Heat-bath dynamics of a lattice gas with excluded distances

Each site of an infinite chain is empty (0) or holds a particle (1). There may be no pair of particles at distance 2. A configuration's weight has a factor 1/2 for each particle and 2 for each pair of particles at distance 1. At rate 1 each site is redrawn given all the others. Bound the generator's gap Δ in equilibrium.

All bounds are rounded outwards (lower ones down, upper ones up). The percentage width comes from the printed bounds, as does the percentage after “at least”, which is rounded down.

Minus the generator is H = Σhᵢ, with projectors hᵢ = 1 − (conditional average over site i). In each context, with a dot for that site, the odds of 0:1 are
2:1 in 00·00
1:1 in 00·10 01·00
Elsewhere its value is forced.
The moves connect all fillings of 3 or more sites, so only constants are invariant.

Path coupling gives Δ ≥ κ if a one-site difference between two copies always heals faster, by κ, than it spreads. It spreads to a neighbour at the difference of that neighbour's two flip rates. The worst contexts, one for each net rate:
context | healing rate | spreading rates at offsets −2,−1,1,2 | net
1000·0001 | 1 | 0, 1/6, 1/6, 0 | 2/3
0000·0011 | 1 | 1/3, 1/6, 0, 0 | 1/2
0000·0001 | 1 | 1/3, 1/6, 1/6, 0 | 1/3
0000·0000 | 1 | 1/3, 1/6, 1/6, 1/3 | 0
0001·0010 | 1 | 1/2, 1/6, 0, 1/2 | −1/6
So it fails.

H² is H plus anticommutators, and only nearby ones can be negative. They obey {hᵢ,hⱼ} ≥ −c(hᵢ + hⱼ), with c the largest canonical correlation below 1 between the two sites, given the rest. The leading cases at each distance, one for each nonzero value:
context | joint weights | c²
00··00 | [[2,1], [1,1]] | 1²/(3·2·3·2) = 1/36
00·0·00 | [[2,1], [1,0]] | 1²/(3·1·3·1) = 1/9
00·0·10 | [[2,2], [1,0]] | 2²/(4·1·3·2) = 1/6
00·1·00 | [[1,1], [1,0]] | 1²/(2·1·2·1) = 1/4
So c ≤ 1/6 and 1/2 at distances 1 and 2: H² ≥ (1 − 2Σc)H has coefficient −1/3 and fails.

The transfer matrix on 00, 01, 10, 11 is [[2,1,0,0], [0,0,2,2], [2,0,0,0], [0,0,2,0]]/2. From 2x⁴ − 2x³ − x − 1 = 0 its top eigenvalue is 1.422, with left vector (1, 0.3517, 0.4215, 0.2474) and right (1, 0.8430, 0.7035, 0.4949). Unrounded, these give P(000) = 0.4101, P(001) = 0.1728, P(010) = 0.1015, P(011) = 0.0714, P(100) = 0.1728, P(110) = 0.0714.

Upper bounds. A test function Σₓe^(ikx)uₓ gives Δ ≤ f/S, its Dirichlet form over its variance, per site. Below, [w] is 1 where the string w occurs and 0 elsewhere. For u = [0] at k = π/2, f sums probability × rate × |change|² over one direction of each move that contributes: (1→0)1 0.0714 × 1/2 × 1; 0(1→0)0 0.101 × 2/3 × 1; 1(1→0) 0.0714 × 1/2 × 1. S is the Fourier sum of the covariances at all distances, and both come from unrounded values. The best few distinct bounds from each length of string, with k the best multiple of π/2 or π/3 for each u:
u | mean | covariance at distance 0, 1, … | k | S | f | Δ ≤
[0] | 0.756 | 0.185, 0.0117, −0.0596 | π/2 | 0.358 | 0.139 | 0.389
[00] | 0.583 | 0.243, 0.0703, −0.0513 | π/2 | 0.3911 | 0.2067 | 0.529
[01] | 0.173 | 0.143, −0.0299, −0.0299 | π/2 | 0.2385 | 0.1390 | 0.583
[000] | 0.410 | 0.242, 0.120, 0.0348 | π/3 | 0.4134 | 0.3420 | 0.828
[001] | 0.173 | 0.143, −0.0299, −0.0299 | π/2 | 0.2385 | 0.1390 | 0.583
[0011] | 0.0714 | 0.0663, −0.00510, −0.00510, −0.00510 | π/2 | 0.0860 | 0.0714 | 0.831
Optimizing u on 3, 4, 5, 7, 9 sites (2, 3, 6, 15, 40 parameters, 0.07 s) gives Δ ≤ 0.380, 0.380, 0.36709, 0.36692, 0.36692 at k = 23π/48.

Lower bounds. Let εₘ be the least nonzero level of m consecutive terms with the worst fixed boundary. Terms more than 2 apart commute, so their products are ≥ 0, and ‖h‖ ≤ 1. Squaring the block and adding its translates, as Knabe did, then gives Δ ≥ (mεₘ − 2²)/(m − 2), which no length below makes positive. A semidefinite program also finds a γ for which H² − γH splits into positive m-term pieces and positive distant products, so Δ ≥ γ.
m | largest matrix | εₘ ≥ | that boundary | unknowns in the program | γ | seconds
3 | 6 | 1/2 | 01…10 | 12 | 0.136 | 0.07
4 | 9 | 0.5247 | 00…00 | 43 | 0.154 | 0.08
5 | 15 | 0.4810 | 00…10 | 130 | 0.339 | 0.1
6 | 25 | 0.4576 | 00…00 | 371 | 0.345 | 0.2
7 | 40 | 0.4434 | 01…10 | 1020 | 0.3649 | 0.6
8 | 64 | 0.4301 | 00…00 | 2754 | 0.36635 | 6
9 | 104 | 0.4279 | 00…00 | 7344 | 0.36660 | 65

So 0.36660 ≤ Δ ≤ 0.36692, a width of 0.087% of the upper bound. The level ε₉ exceeds Δ by at least 16%.